Conditions for an energy difference from 2-RDM bounds: 6 electrons in 6 orbitals of the molecule C=C=C=C(C)O with its C3–C4 bond stretched to 2.30 Å

The molecule C₅H₆O (SMILES C=C=C=C(C)O, with its heavy atoms numbered from the left), with its C3–C4 bond stretched from 1.32 to 2.30 Å. Its heavy atoms lie in the xy plane. Bond lengths in Å: C2–C3 1.26. We keep 6 electrons in 6 localized RHF/6-31G* orbitals, and freeze the other 38. Filled in the mean field: 1 = σ(C3–C4), 2 = π(C2–C3), 3 = πz(C2–C3–C4). Empty: 4 = pz(C4), 5 = π*(C2–C3), 6 = σ*(C3–C4).

H = Σ h_pq E_pq + ½ Σ (pq|rs)(E_pq E_rs − δ_qr E_ps), where E_pq = a_p†a_q + b_p†b_q, and a and b annihilate up and down electrons. Our bounds are for this finite model, defined by these rounded integrals, with h_pq = h_qp, (pq|rs) = (qp|rs) = (rs|pq) and all others zero. Repulsion integrals under 2 were replaced by their mean field. All energies are in millihartree.
h11 = −2332, h22 = −2185, h33 = −2177, h44 = −1597, h55 = −1812, h66 = −2158, h12 = −1, h15 = −1, h16 = −273, h25 = 243, h34 = 180, h56 = 6
(11|11) = 529, (11|22) = 289, (11|33) = 341, (11|44) = 404, (11|55) = 294, (11|66) = 508, (22|22) = 475, (22|33) = 397, (22|44) = 215, (22|55) = 480, (22|66) = 346, (33|33) = 425, (33|44) = 272, (33|55) = 398, (33|66) = 391, (44|44) = 465, (44|55) = 216, (44|66) = 386, (55|55) = 517, (55|66) = 355, (66|66) = 554
(12|12) = 11, (13|13) = 25, (14|14) = 33, (15|15) = 15, (16|16) = 163, (23|23) = 16, (24|24) = 2, (25|25) = 135, (26|26) = 14, (34|34) = 68, (35|35) = 11, (36|36) = 22, (45|45) = 2, (46|46) = 25, (56|56) = 22
(11|15) = 3, (11|16) = −45, (11|25) = −76, (11|34) = 27, (22|15) = −2, (22|16) = 94, (22|25) = −6, (22|34) = −79, (22|56) = 2, (33|16) = 78, (33|25) = −51, (33|34) = −71, (44|15) = 2, (44|16) = −97, (44|25) = −38, (44|34) = 77, (44|56) = −2, (55|15) = −3, (55|16) = 100, (55|25) = 19, (55|34) = −78, (55|56) = 2, (66|12) = 2, (66|15) = 2, (66|16) = 28, (66|25) = −103, (66|34) = −11
(12|15) = −11, (12|25) = −2, (12|26) = 11, (12|56) = −13, (13|14) = 12, (13|36) = 13, (13|46) = −20, (14|36) = −13, (14|46) = −22, (15|16) = −2, (15|26) = −12, (15|56) = 17, (16|25) = −38, (16|34) = −81, (16|56) = 2, (23|24) = −6, (23|35) = −7, (23|45) = 4, (24|35) = 4, (24|45) = −2, (25|34) = 17, (25|56) = 2, (26|56) = −16, (35|45) = −4, (36|46) = −3

Let Δ be the energy of the lowest triplet with 6 electrons less that of the lowest singlet with 6, which is a spin gap within these orbitals. The difference of two lower bounds only estimates Δ. A rigorous window takes each lower bound against the other state's upper bound, so its width is the sum of the two gaps. Which conditions narrow it? The variational 2-RDM (two-electron reduced density matrix) lower bound, or bootstrap, is a semidefinite program. Its unknowns are the one- and two-body moments (expectation values), and it minimizes ⟨H⟩ under conditions that the true state meets. The moments that it finds, the minimizer, need not be those of any state. They can be taken real, and averaged over spin rotations and the changes of orbitals' signs that leave H unchanged. For an open shell, averaging over rotations makes the program smaller but the bound weaker. We start with the sum rules ⟨N⟩ = 6, ⟨E_pq N⟩ = 6⟨E_pq⟩ and ⟨S²⟩ = 0 for the singlet, or ⟨N⟩ = 6, ⟨E_pq N⟩ = 6⟨E_pq⟩ and ⟨S²⟩ = 2 for the triplet, and with ⟨O†O⟩ ≥ 0 for every O that removes two electrons (the P condition), adds two (Q) or moves one (G). At each step we try further conditions, going on to larger ones, up to a limit, if none gains much. We shortlist them by their results, and from that list keep for both states the cheapest that narrows the window at least three quarters as much as the best. Where a cost differs between the states we give the larger.

For orbital 1, say, α1 = a1†a1, β1 = b1†b1, α1′ = 1 − α1, n1 = E11, m1 = 2 − n1, q1 = n1 − 1, S1 is its spin, and z1, s1 and d1 project on zero, single and double occupation. Numbers are computed in floating point unless they are called proved. Proved bounds are rounded outwards. Unproved energies and gains can be off by 1 in their last digit, as we round them so that they add up. Working uses the printed numbers, an expectation value given without working uses the unrounded moments, and a 0 may be a small number rounded.

The upper bounds come from trial states. Their main configurations are given as the number of electrons in each orbital, with their weights rounded down.
With 6 electrons, the lowest singlet eigenvector is at −8059.463, with 222000 77.8%, 221100 7.5%, 121101 5.4%, 022002 2.2%, 220200 2.0%, 202020 1.9%.
With 6 electrons, the lowest triplet eigenvector is at −7967.838, with 221100 79.5%, 121101 11.5%, 122001 2.9%, 201120 2.0%, 021102 2.0%, 111111 0.52%.
They put Δ at 91.625.

Step 1. P, Q and G leave gaps of 11.324 and 42.813. So the difference of the two lower bounds has an error of −31.489, and the window on Δ has width 54.137.

We look at the singlet. We show a few of the moments, rounded, in units of 10⁻⁴. We mostly pick ones that differ a lot from the trial state's, or that a test below depends on.
moment | meaning | trial state | minimizer
n6 | electrons in σ*(C3–C4) | 1287 | 1589
m1n5 | holes in σ(C3–C4) times electrons in π*(C2–C3) | 116 | 467
m2n5 | holes in π(C2–C3) times electrons in π*(C2–C3) | 1049 | 1250
m3n5 | holes in πz(C2–C3–C4) times electrons in π*(C2–C3) | 122 | 415
n4n5 | electrons in pz(C4) times electrons in π*(C2–C3) | 119 | 573
E61² | a pair from σ(C3–C4) to σ*(C3–C4) | −3035 | −3322
E61E43 | electrons from σ(C3–C4) to σ*(C3–C4) and from πz(C2–C3–C4) to pz(C4) | 3606 | 4195
Against the trial state, the minimizer changes the terms of H that move no electrons by +10.93. Among the others, it saves most on moving two electrons from σ(C3–C4) and πz(C2–C3–C4) to pz(C4) and σ*(C3–C4) (−9.66), then a pair from σ(C3–C4) to σ*(C3–C4) (−4.69), then an electron from σ(C3–C4) to σ*(C3–C4) (−4.50).
With K = n4 + n5 + n6 electrons excited, ⟨K(K − 1)⟩/⟨K⟩ would be 1 for double excitations alone. It is 0.93 in the trial state and 1.25 in the minimizer, whose excitations come in larger bunches.

To find the numbered tests, we scan thousands of simple inequalities at the minimizer, and pick a few that it breaks, favouring short ones with a large estimated gain.

(1) An odd number of electrons in π(C2–C3), πz(C2–C3–C4) and π*(C2–C3) leaves a net spin. With Y = m2 + m3 − n5 − 1 and T = S2 − S3 − S5, Y + 2Tz is odd, so its square is at least 1, and averaging over rotations gives 3Y² + 4T² ≥ 3.
⟨Y²⟩ = ⟨1 − m2 − m3 + 3 n5 + 2 z2 + 2 z3 + 2 d5 + 2 m2m3 − 2 m2n5 − 2 m3n5⟩ = 10000 − 657 − 2129 + 3(631) + 2(325) + 2(331) + 2(307) + 2(124) − 2(1250) − 2(415) = 7951
⟨T²⟩ = ⟨¾ s2 + ¾ s3 + ¾ s5 − 2 S2·S3 − 2 S2·S5 + 2 S3·S5⟩ = ¾(8) + ¾(1466) + ¾(18) − 2(12) − 2(−4) + 2(−64) = 975
⟨3Y² + 4T² − 3⟩ = 3(7951) + 4(975) − 30000 = −2247, which is impossible. The trial state gives 398. Mixing in 2247/2645 ≈ 85% of the trial state would repair it, so alone it can close at most that much of the gap.

We look at the triplet. The unit is now 10⁻³.
moment | meaning | trial state | minimizer
q4 | excess electrons in pz(C4) | −28 | −601
s4 | pz(C4) singly occupied | 964 | 374
m1n6 | holes in σ(C3–C4) times electrons in σ*(C3–C4) | 244 | 362
S1·S4 | spin correlation of σ(C3–C4) and pz(C4) | 23 | 47
E61E43 | electrons from σ(C3–C4) to σ*(C3–C4) and from πz(C2–C3–C4) to pz(C4) | 1 | 316
Against the trial state, the minimizer changes the terms of H that move no electrons by −34.47. Among the others, it saves most on moving two electrons from σ(C3–C4) and πz(C2–C3–C4) to pz(C4) and σ*(C3–C4) (−48.94), then a pair from π(C2–C3) to π*(C2–C3) (−15.10).

(2) The spin of pz(C4) can couple to σ(C3–C4) only while that holds one electron, and S1·S4 is −¾ in a singlet and ¼ in a triplet. So S1·S4 ≤ ¼ s1.
⟨¼ s1 − S1·S4⟩ = ¼(101) − 47 = −21.75, which is impossible. The trial state gives 16.7.

(3) X = n6 − m1, the electrons in σ(C3–C4) and σ*(C3–C4) less 2, takes integer values, so X² ≥ X.
⟨X⟩ = ⟨n6 − m1⟩ = 386 − 206 = 180
⟨X²⟩ = ⟨m1 + n6 + 2 z1 + 2 d6 − 2 m1n6⟩ = 206 + 386 + 2(52) + 2(40) − 2(362) = 52
⟨½X(X − 1)⟩ = ½(52) − ½(180) = −64, which is impossible. The trial state gives 0.6.

Erdahl's T1 condition is ⟨O†O + OO†⟩ ≥ 0 for any sum O of products of three annihilators. The three-body terms cancel. Braces limit O to some orbitals. Three sets in braces give the orbitals for each of O's three factors. Doublet or quartet limits O to that spin. We can ask that a few orbitals have a positive reduced density matrix, with only the electron numbers and spins that the other orbitals can complete. Its higher moments are new unknowns, shared with any other condition on those orbitals.
A condition's cost is its number of Lagrange multipliers: one for an equation or inequality, and r(r + 1)/2 for each spin block with r rows, which makes 2034 for P, Q and G. Its gain is the rise in the bound when we add it and solve again.
To search for good orbitals for a type of condition, we estimate the gains of many choices for one state, solve with up to three of the most promising, and list the best for that state. Other candidates may just take the orbitals of a numbered test. In all we solve with 9 conditions, and list 6.
condition | cost | singlet's gain | triplet's gain | error | width
(1) alone | 1 | 0.549 | 0.000 | −32.038 | 53.588
quartet T1 on {1,2,3,4} | 10 | 0.003 | 0.000 | −31.492 | 54.134
(3) for every choice of orbitals | 15 | 0.167 | 3.848 | −27.808 | 50.122
T1 on {2}{2,5}{3,4} | 24 | 1.293 | 7.532 | −25.250 | 45.312
(2) for every choice of orbitals | 30 | 0.376 | 9.723 | −22.142 | 44.038
density matrix of {2,3,5} | 105 | 1.151 | 5.622 | −27.018 | 47.364
We keep T1 on {2}{2,5}{3,4}, and the gaps become 10.031 and 35.281.

Step 2. The triplet has the larger gap.
moment | meaning | trial state | minimizer
q4 | excess electrons in pz(C4) | −28 | −588
s4 | pz(C4) singly occupied | 964 | 389
m1n6 | holes in σ(C3–C4) times electrons in σ*(C3–C4) | 244 | 361
q3q4 | excess electrons in πz(C2–C3–C4) times excess electrons in pz(C4) | −36 | −510
E61E43 | electrons from σ(C3–C4) to σ*(C3–C4) and from πz(C2–C3–C4) to pz(C4) | 1 | 300

T2 is like T1, but for products of a creator followed by two annihilators. The negative eigenvalues of the whole T1 matrix, over spin orbitals, add up to −652 in those units, with most weight on products of the orbitals 156 (14%), 166 (12%), 146 (11%) and 334 (9%). Those of T2 add up to −1794, led by 3†16 (6%), 2†16 (6%), 1†14 (5%) and 1†16 (4%).

(4) This tests a diagonal element of T1 on σ(C3–C4) and σ*(C3–C4), with u = a1a6b6, writing (u,v) for ⟨u†v + vu†⟩.
(u,u) = ⟨α1α6β6 + α1′α6′β6′⟩ = ⟨½ m1 + d6 − ½ m1n6⟩ = ½(206) + 42 − ½(361) = −35.5, which is impossible. The trial state gives 0.2.

(5) X = −q3 − q4, or 2 less the electrons in πz(C2–C3–C4) and pz(C4), takes integer values, so X² ≥ X.
⟨X⟩ = ⟨−q3 − q4⟩ = −437 − (−588) = 151
⟨X²⟩ = ⟨2 − s3 − s4 + 2 q3q4⟩ = 2000 − 547 − 389 + 2(−510) = 44
⟨½X(X − 1)⟩ = ½(44) − ½(151) = −53.5, which is impossible. The trial state gives 0.

We solve with 9 conditions, and list 5.
condition | cost | singlet's gain | triplet's gain | error | width
T1 on {1,6} | 3 | 0.069 | 3.065 | −22.254 | 42.178
(5) for every choice of orbitals | 15 | 0.043 | 2.176 | −23.117 | 43.093
density matrix of {3,4} | 15 | 0.031 | 2.036 | −23.245 | 43.245
T2 on {1,4} | 39 | 0.000 | 1.314 | −23.936 | 43.998
T1 on {1}{2,6}{1,2,4,5,6} | 120 | 0.273 | 11.953 | −13.570 | 33.086
We keep T1 on {1}{2,6}{1,2,4,5,6}, and the gaps become 9.758 and 23.328.

Step 3. The triplet has the larger gap.
moment | meaning | trial state | minimizer
q3 | excess electrons in πz(C2–C3–C4) | 28 | 366
q4 | excess electrons in pz(C4) | −28 | −428
s4 | pz(C4) singly occupied | 964 | 553
S2·S6 | spin correlation of π(C2–C3) and σ*(C3–C4) | 1 | 37
E61E43 | electrons from σ(C3–C4) to σ*(C3–C4) and from πz(C2–C3–C4) to pz(C4) | 1 | 220

(6) An orbital that is empty or doubly occupied acts as a spin ½ (Anderson's pseudospin), which adding a pair flips. W = ¼[(n1 − 1)(n3 − 1) + (E13² + E31²)] is a product of the pseudospins of σ(C3–C4) and πz(C2–C3–C4). It is ¼ or −¾ if neither is singly occupied, and otherwise 0. So W ≤ ¼(1 − s3).
⟨¼(1 − s3) − W⟩ = ⟨¼ − ¼ q3 − ¼ s3 + ¼ m1q3 − ½ E31²⟩ = 250 − ¼(366) − ¼(613) + ¼(−22) − ½(19) = −9.75, which is impossible. The trial state gives 8.7.

(7) The spin of σ*(C3–C4) can couple to π(C2–C3) only while that holds one electron. So S2·S6 ≤ ¼ s2.
⟨¼ s2 − S2·S6⟩ = ¼(105) − 37 = −10.75, which is impossible. The trial state gives 1.6.

T2′ extends T2 by letting each of its two squares add its own single annihilators, on any of the same orbitals, to O.
We solve with 31 conditions, and list 11. From a long list like this one we also drop some at random, but never the best of all for that state.
condition | cost | singlet's gain | triplet's gain | error | width
(7) alone | 1 | 0.006 | 0.692 | −12.884 | 32.388
(6) for every choice of orbitals | 30 | 0.000 | 0.187 | −13.383 | 32.899
T2 on {2,6} | 39 | 0.001 | 0.049 | −13.522 | 33.036
quartet T2 on {5,6}†{1,5,6}{2,5,6} | 78 | 0.935 | 0.000 | −14.505 | 32.151
T1 on {3,4}{1,4,6}{3,4,6} | 146 | 1.737 | 3.708 | −11.599 | 27.641
T2′ on {2,3,4}†{6}{1,2,6} | 346 | 0.209 | 1.793 | −11.986 | 31.084
T2 on {3,4,6}†{5,6}{1,2,5,6} | 786 | 0.628 | 2.700 | −11.498 | 29.758
T1 on {1,3,4,5,6} | 875 | 2.692 | 5.820 | −10.442 | 24.574
T1 on {1,6}{1,2,3}{2,3,4,5,6} | 925 | 3.539 | 5.752 | −11.357 | 23.795
density matrices of {1,3,4,6} and {2,4,5,6} | 1720 | 5.537 | 19.283 | +0.176 | 8.266
all of T1 | 2695 | 5.175 | 9.365 | −9.380 | 18.546
We keep the density matrices of {1,3,4,6} and {2,4,5,6}, and the gaps become 4.221 and 4.045.

Step 4. The singlet has the larger gap. The unit is now 10⁻⁴.
moment | meaning | trial state | minimizer
m1m2 | holes in σ(C3–C4) times holes in π(C2–C3) | 112 | 343
m1n5 | holes in σ(C3–C4) times electrons in π*(C2–C3) | 116 | 344
m2n5 | holes in π(C2–C3) times electrons in π*(C2–C3) | 1049 | 1169
m2n6 | holes in π(C2–C3) times electrons in σ*(C3–C4) | 117 | 281
E61E52 | electrons from σ(C3–C4) to σ*(C3–C4) and from π(C2–C3) to π*(C2–C3) | 798 | 1421

(8) This tests the amplitude for moving two electrons from σ(C3–C4) and π*(C2–C3) to π(C2–C3) and σ*(C3–C4) with the T1 operators u = a2a5b6, v = a1a5b5 and w = a2b2a6.
(u,u) = ⟨α2α5β6 + α2′α5′β6′⟩ = ⟨½ m2 − ¼ m2n5 − ¼ m2n6 + ¼ n5n6 + ⅓ S2·S5 − ⅓ S2·S6 − ⅓ S5·S6⟩ = ½(619) − ¼(1169) − ¼(281) + ¼(274) + ⅓(−25) − ⅓(13) − ⅓(−27) ≈ 11.8
(v,v) = ⟨α1α5β5 + α1′α5′β5′⟩ = ⟨½ m1 + d5 − ½ m1n5⟩ = ½(1301) + 280 − ½(344) = 758.5
(w,w) = ⟨α2β2α6 + α2′β2′α6′⟩ = ⟨½ n6 + z2 − ½ m2n6⟩ = ½(1332) + 279 − ½(281) = 804.5
(u,v) = ⟨a2†b6†b5a1⟩ = ⟨⅓ E21E65 + ⅙ E61E25⟩ = ⅓(653) + ⅙(−498) ≈ 135
(u,w) = ⟨−a5†b6†b2a6⟩ = ⟨−⅙ E52n6 − ⅓ E62E56⟩ = −⅙(181) − ⅓(47) ≈ −46
(v,w) = 0
For O = 12u − 2v + w, (O,O) = 144(11.8) + 4(758.5) + 804.5 − 48(135) + 24(−46) − 4(0) ≈ −2046, which is impossible. The trial state gives 1255. So alone it can close at most 2046/3301 ≈ 62% of the gap.

We solve with 12 conditions, and list 7.
condition | cost | singlet's gain | triplet's gain | error | width
(8) alone | 1 | 0.338 | 0.000 | −0.162 | 7.928
quartet T1 | 210 | 0.040 | 0.000 | +0.136 | 8.226
density matrices of {1,2,3}, {1,2,4}, {1,2,5} and {2,3,5} | 420 | 0.167 | 0.533 | +0.542 | 7.566
T2′ on {1,2,5} | 606 | 0.050 | 0.091 | +0.217 | 8.125
density matrix of {1,2,5,6} | 860 | 1.784 | 2.066 | +0.458 | 4.416
T1 on {1,2,3,5,6} | 875 | 1.229 | 1.592 | +0.539 | 5.445
T2 on {1,2,5,6} | 2380 | 1.347 | 1.611 | +0.440 | 5.308
We keep the density matrix of {1,2,5,6}, and the gaps become 2.437 and 1.979. The window is narrower, but the two errors cancel less well than before.

For comparison, P, Q and G would leave 4.583 and 13.963 with all of T1 at a cost of 2695, or 1.808 and 15.791 with all of T2′ at a cost of 30201.

For the member of the multiplet with Sz = S, which S₊ annihilates, instead of the average over rotations, P, Q and G alone would cost 5772 and leave an energy gap of 4.634 for the triplet.

For the conditions that we kept, the Lagrange multipliers write H as a constant plus terms with nonnegative expectation values (a sum-of-squares certificate, too long to print). Rounding them and the trial states, checking in exact arithmetic and rounding the result outwards proves −8061.901 ≤ E(singlet) ≤ −8059.463 and −7969.818 ≤ E(triplet) ≤ −7967.838.
So 89.645 ≤ Δ ≤ 94.063.